Barta bounds for the odd (0,0) level of charges 3 and 2 in a plane at R = 1.5

An electron in ℝ² has H = −½Δ − 3/r_A − 2/r_B in atomic units, with A and B fixed 1.5 apart. With ξ = (r_A+r_B)/1.5 and η = (r_B−r_A)/1.5, the odd (0,0) state is y f(ξ)g(η), y being the coordinate across the axis, where f has no node and g has no node. We enclose its energy E without any integral.

Bounds are rounded outwards (lower ones down, upper ones up). Gaps come from the printed bounds.

The atomic ψ = y exp(−2r_A) has Hψ/ψ = −2 − 2/r_B, which has no floor. With both cusps, y exp(−2r_A − (4/3)r_B) has Hψ/ψ = −26/9 − (8/3)cos θ, where AB subtends θ at the electron, so −50/9 ≤ E ≤ −2/9.

For E = −(8/9)p², 2r_Ar_B(H−E) acts on fg as the sum of
X = −(ξ²−1)∂² − 3ξ∂ + p²(ξ²−1) − 7.5ξ and Y = −(1−η²)∂² + 3η∂ + p²(1−η²) − 1.5η.
X's lowest eigenvalue α and Y's lowest β grow with p and cancel at this level, so α + β ≥ 0 at some p proves E ≥ −(8/9)p². By Barta's inequality they lie within the ranges of Xf/f and Yg/g for positive trial functions.

From below, take p = 1.95, t = (ξ−1)/(ξ+1) in [0,1), and f = (ξ+1)^(0.43) e^(−1.95ξ)h(t). Then Xf/f has the term (3.9×1.93 − 7.5)ξ ≥ 0.027, and the rest is −2.322 − 0.3999t − [t(1−t)²h″ + (1.5 − 8.94t − 0.36t²)h′]/h. Put h = exp(∫v dt) with v = 0.04. That makes the rest
−2.382 − 0.0439t + 0.0176t² − 0.0016t³,
which runs from −2.3820 at t = 0 to −2.4099 at 1. Adding the ξ term's 0.027, α ≥ −2.383.
Put g = exp(∫v dη) with v = 0.71 + 0.87η − 0.28η². Then Yg/g = 3.8025 − 1.5η − 3.8025η² − (1−η²)(1.3741 + 0.6754η + 0.3593η² − 0.4872η³ + 0.0784η⁴) + 3η(0.71 + 0.87η − 0.28η²)
= 2.4284 − 0.0454η − 0.1777η² + 0.3226η³ + 0.2809η⁴ − 0.4872η⁵ + 0.0784η⁶,
whose turning and end values are 2.8200 at η = −1, 2.3983 at −0.56, 2.4309 at −0.10, 2.4046 at 0.45, 2.4198 at 0.83 and 2.4000 at 1. So β ≥ 2.398, α + β ≥ 0.015, and E ≥ −(8/9)(1.95)² ≥ −3.380. Here and below, coefficients are shown rounded, but each step and value uses the exact ones.

From above, take p = 1.93, and f = (ξ+1)^(0.44) e^(−1.93ξ)h(t). Then Xf/f has the term (3.86×1.94 − 7.5)ξ ≤ −0.0116, and the rest is −2.3584 − 0.4136t − [t(1−t)²h″ + (1.5 − 8.84t − 0.38t²)h′]/h. Put h = exp(∫v dt) with v = 0.05. That makes the rest
−2.4334 + 0.0259t + 0.024t² − 0.0025t³,
which runs from −2.4334 at t = 0 to −2.3860 at 1. Adding the ξ term's −0.0116, α ≤ −2.397.
Put g = exp(∫v dη) with v = 0.74 + 0.79η − 0.24η². Then Yg/g = 3.7249 − 1.5η − 3.7249η² − (1−η²)(1.3376 + 0.6892η + 0.2689η² − 0.3792η³ + 0.0576η⁴) + 3η(0.74 + 0.79η − 0.24η²)
= 2.3873 + 0.0308η − 0.2862η² + 0.3484η³ + 0.2113η⁴ − 0.3792η⁵ + 0.0576η⁶,
whose turning and end values are 2.3700 at η = −1, 2.2233 at −0.75, 2.3882 at 0.06, 2.3769 at 0.49, 2.3847 at 0.82 and 2.3700 at 1. So β ≤ 2.389, α + β ≤ −0.008, and E ≤ −(8/9)(1.93)² ≤ −3.311.

At p = 1.95, α's floor −2.383 becomes −2.70 without the coefficient 0.04. At p = 1.95, β's floor 2.398 becomes 0.27 without the coefficient 0.71, −0.21 without the coefficient 0.87 and 1.98 without the coefficient −0.28. Without (ξ+1)^(0.43), Xf/f would fall like −1.65ξ and give no bound.

Tuning p and the polynomials in the two exponents, of the listed degrees in t and η, gives these bounds on E. It starts from a fit to the finite-difference results below. The slack is how far the floors lie under α and β at the true p.
degrees | lower | upper | gap/(−E) | slack under α, β | time
0, 0 | −7.48 | −2.70 | 143% | 0.3, 4 | 4 ms
0, 1 | −5.56 | −3.13 | 73% | 0.3, 2 | 40 ms
1, 2 | −3.46 | −3.27 | 5.7% | 0.0002, 0.2 | 0.1 s
1, 3 | −3.355 | −3.337 | 0.54% | 0.0002, 0.01 | 70 ms
2, 4 | −3.355 | −3.339 | 0.48% | 8×10⁻⁶, 0.01 | 0.1 s
3, 6 | −3.34773 | −3.34696 | 0.023% | <10⁻⁶, 0.0009 | 0.1 s
4, 8 | −3.347287 | −3.347261 | 0.00078% | <10⁻⁶, 2×10⁻⁵ | 0.1 s

Finite differences, uncertified, give E ≈ −3.34728 and α = −β ≈ −2.395. At degree 3, the best Yg/g touches its floor at −0.56 (weight 0.19), 0.49 (weight 0.65) and 1.00 (weight 0.16), the weights being the Lagrange multipliers of the search for the highest floor. As a distribution these have ⟨η⟩ = 0.37 and ⟨η²⟩ = 0.38, against the true 0.37 and 0.36.